Ground-state bootstrap of a chain of quartic oscillators

On the whole of ℝ³, with ħ = 1, H = ½(p_x² + p_y² + p_z²) + V and
  V = (x⁴ + y⁴ + z⁴) − 0.25(xy + yz) + 0.5(x + y + z).
Bound the ground energy E₀ on both sides.

Bounds, including derived ones, are rounded outwards (lower ones down, upper ones up). Widths and growth factors come from the printed numbers.

Expanded, V = x⁴ + y⁴ + z⁴ − 0.25xy − 0.25yz + 0.5x + 0.5y + 0.5z. The ground state is invariant under (x, z) → (z, x). The partial derivatives of V are
  V_x = 4x³ − 0.25y + 0.5
  V_y = 4y³ − 0.25x − 0.25z + 0.5
  V_z = 4z³ − 0.25y + 0.5
Stationarity, ⟨[H, O]⟩ = 0, gives
  O = xp_x: ⟨p_x²⟩ = 4⟨x⁴⟩ − 0.25⟨xy⟩ + 0.5⟨x⟩
  O = yp_y: ⟨p_y²⟩ = 4⟨y⁴⟩ − 0.25⟨xy⟩ − 0.25⟨yz⟩ + 0.5⟨y⟩
  O = p_x: 4⟨x³⟩ − 0.25⟨y⟩ + 0.5 = 0
  O = p_y: 4⟨y³⟩ − 0.25⟨x⟩ − 0.25⟨z⟩ + 0.5 = 0
  O = xp_y − yp_x: −4⟨x³y⟩ + 4⟨xy³⟩ − 0.25⟨x²⟩ − 0.25⟨xz⟩ + 0.25⟨y²⟩ + 0.5⟨x⟩ − 0.5⟨y⟩ = 0
So E₀ = ⟨ε⟩, with ε = 3x⁴ + 3y⁴ + 3z⁴ − 0.5xy − 0.5yz + 0.75x + 0.75y + 0.75z.

Every state has ⟨O†O⟩ ≥ 0, and the ground state also has ⟨O†[H, O]⟩ ≥ 0, as O cannot lower its energy. For O = ∂_x + W, with a polynomial W, these are ⟨P⟩ ≥ 0 and ⟨N⟩ ≥ 0, where
  P = xV_x + W² − W_x, N = ½V_xx − 2WV_x + 0.5|∇W|², and likewise in the other variables.

From below:
  O = ∂_x + 0.3 + 1.2x − 0.1y − 0.4x²: P₁ = 4.16x⁴ − 0.96x³ + 0.08x²y + 1.2x² − 0.49xy + 0.01y² + 2.02x − 0.06y − 1.11
  O = ∂_y + 0.3 − 0.1x + 1.2y − 0.1z − 0.4y²: P₂ = 4.16y⁴ + 0.08xy² − 0.96y³ + 0.08y²z + 0.01x² − 0.49xy + 0.02xz + 1.2y² − 0.49yz + 0.01z² − 0.06x + 2.02y − 0.06z − 1.11
  O = ∂_z + 0.3 − 0.1y + 1.2z − 0.4z²: P₃ = 4.16z⁴ + 0.08yz² − 0.96z³ + 0.01y² − 0.49yz + 1.2z² − 0.06y + 2.02z − 1.11
  ε − 0.5P₁ − 0.5P₂ − 0.5P₃ = 0.92x⁴ + 0.92y⁴ + 0.92z⁴ + 0.48x³ − 0.04x²y − 0.04xy² + 0.48y³ − 0.04y²z − 0.04yz² + 0.48z³ − 0.605x² − 0.01xy − 0.01xz − 0.61y² − 0.01yz − 0.605z² − 0.23x − 0.2y − 0.23z + 1.665
This equals 1.18 + vᵀGv, where the positive pivots of G's Gaussian elimination show that it is a sum of squares:
  v = (z², y², x², z, y, x, 1), G = [0.92, 0, 0, 0.24, −0.02, 0, −0.36; 0, 0.92, 0, −0.02, 0.24, −0.02, −0.36; 0, 0, 0.92, 0, −0.02, 0.24, −0.36; 0.24, −0.02, 0, 0.115, −0.005, −0.005, −0.115; −0.02, 0.24, −0.02, −0.005, 0.11, −0.005, −0.1; 0, −0.02, 0.24, −0.005, −0.005, 0.115, −0.115; −0.36, −0.36, −0.36, −0.115, −0.1, −0.115, 0.485], pivots ≈ 0.92, 0.92, 0.92, 0.052, 0.046, 0.051, 0.021
Hence E₀ ≥ 1.18.

From above:
  O = ∂_x + 2.6x: N₄ = −20.8x⁴ + 6x² + 1.3xy − 2.6x + 3.38
  O = ∂_y + 2.6y: N₅ = −20.8y⁴ + 1.3xy + 6y² + 1.3yz − 2.6y + 3.38
  O = ∂_z + 2.6z: N₆ = −20.8z⁴ + 1.3yz + 6z² − 2.6z + 3.38
  −ε − 0.2N₄ − 0.2N₅ − 0.2N₆ + 0.1V_x + 0.1V_y + 0.1V_z = 1.16x⁴ + 1.16y⁴ + 1.16z⁴ + 0.4x³ + 0.4y³ + 0.4z³ − 1.2x² − 0.02xy − 1.2y² − 0.02yz − 1.2z² − 0.255x − 0.28y − 0.255z − 1.878
This equals −3 + vᵀGv:
  v = (z², y², x², z, y, x, 1), G = [1.16, 0, 0, 0.2, 0, 0, −0.64; 0, 1.16, 0, 0, 0.2, 0, −0.65; 0, 0, 1.16, 0, 0, 0.2, −0.64; 0.2, 0, 0, 0.08, −0.01, 0, −0.1275; 0, 0.2, 0, −0.01, 0.1, −0.01, −0.14; 0, 0, 0.2, 0, −0.01, 0.08, −0.1275; −0.64, −0.65, −0.64, −0.1275, −0.14, −0.1275, 1.122], pivots ≈ 1.2, 1.2, 1.2, 0.046, 0.063, 0.044, 0.018
Hence E₀ ≤ 3.

Give weight 1 to x, y and z and weight 2 to each momentum. Both conditions, for all O up to a total weight, and stationarity, for products of two such O, form a semidefinite program in the moments. Its least and greatest ⟨H⟩ bound E₀, and its duals are checked exactly. The width between the bounds is relative to the zero-point energy, E₀ − min V ≈ 2.57.

constraints | free moments | lower | upper | width | seconds
⟨V⟩ with position moments only | 21 | −0.7035 | none | — | 0.02
weight 2, without ⟨O†[H, O]⟩ ≥ 0 | 18 | 1.32 | none | — | 0.02
weight 2 (13 operators) | 28 | 1.32 | 2.86 | 0.60 | 0.04
weight 3 (32 operators) | 78 | 1.8538 | 1.924 | 0.027 | 0.3
weight 4 (71 operators) | 149 | 1.862438 | 1.8639 | 5.7×10⁻⁴ | 5
weight 5 (140 operators) | 297 | 1.86247514 | 1.8624769 | 6.8×10⁻⁷ | 57

Trial states give E₀ ≤ 1.8652 (Hartree product) and E₀ ≤ 1.86247524 (24 oscillator states a variable). The bootstrap's upper bound passes the first at weight 4.

With constraints left out at weight 3, each bound's distance from the opposite end of the best interval, [1.86247514, 1.86247524], grows by the factor in brackets:

restriction | lower | upper
momenta appear in no product | 1.843 (×2.2) | 2.84 (×16)
no O above weight 2 mixes variables | 1.8537 (×1.0) | 1.926 (×1.0)
no O above weight 2 mixes three variables | 1.8538 (×1.0) | 1.924 (×1.0)
⟨O†O⟩ only to weight 2 | 1.32 (×63) | 2.84 (×16)
no O of weight 3 acts on x or z | 1.50 (×42) | 2.54 (×11)

The same constraints bound other means. The further columns are uncertified.

mean of | certified at weight 3 | a loose optimum at weight 2, without ⟨O†[H, O]⟩ ≥ 0 | Hartree product state
x | [−0.197, −0.172] | −0.11 | −0.18
y | [−0.211, −0.184] | −0.12 | −0.19
x² | [0.302, 0.319] | 0.40 | 0.31
y² | [0.306, 0.324] | 0.40 | 0.31
xy | [0.039, 0.056] | 0.042 | 0.034
xz | [0.025, 0.045] | 0.016 | 0.032
x⁴ | [0.254, 0.266] | 0.18 | 0.26
p_x² | [0.918, 0.955] | 0.65 | 0.92

The covariance of x and y is in [−0.003, 0.025], which leaves its sign open. O = x − z + 0.07x² + 0.01xy − 0.01yz − 0.07z² − 0.1x³ − 0.01x²y + 0.01yz² + 0.1z³ has zero mean, ⟨O[H, O]⟩ ≤ 0.8055 and ⟨O²⟩ ≥ 0.4246, so E₁ − E₀ ≤ 1.898 (diagonalization gives 1.672). The harmonic approximation min V + ½Σω, with min V ≈ −0.703 and ω ≈ 1.83, 1.88, 2.05, gives 2.177, which is provably too high.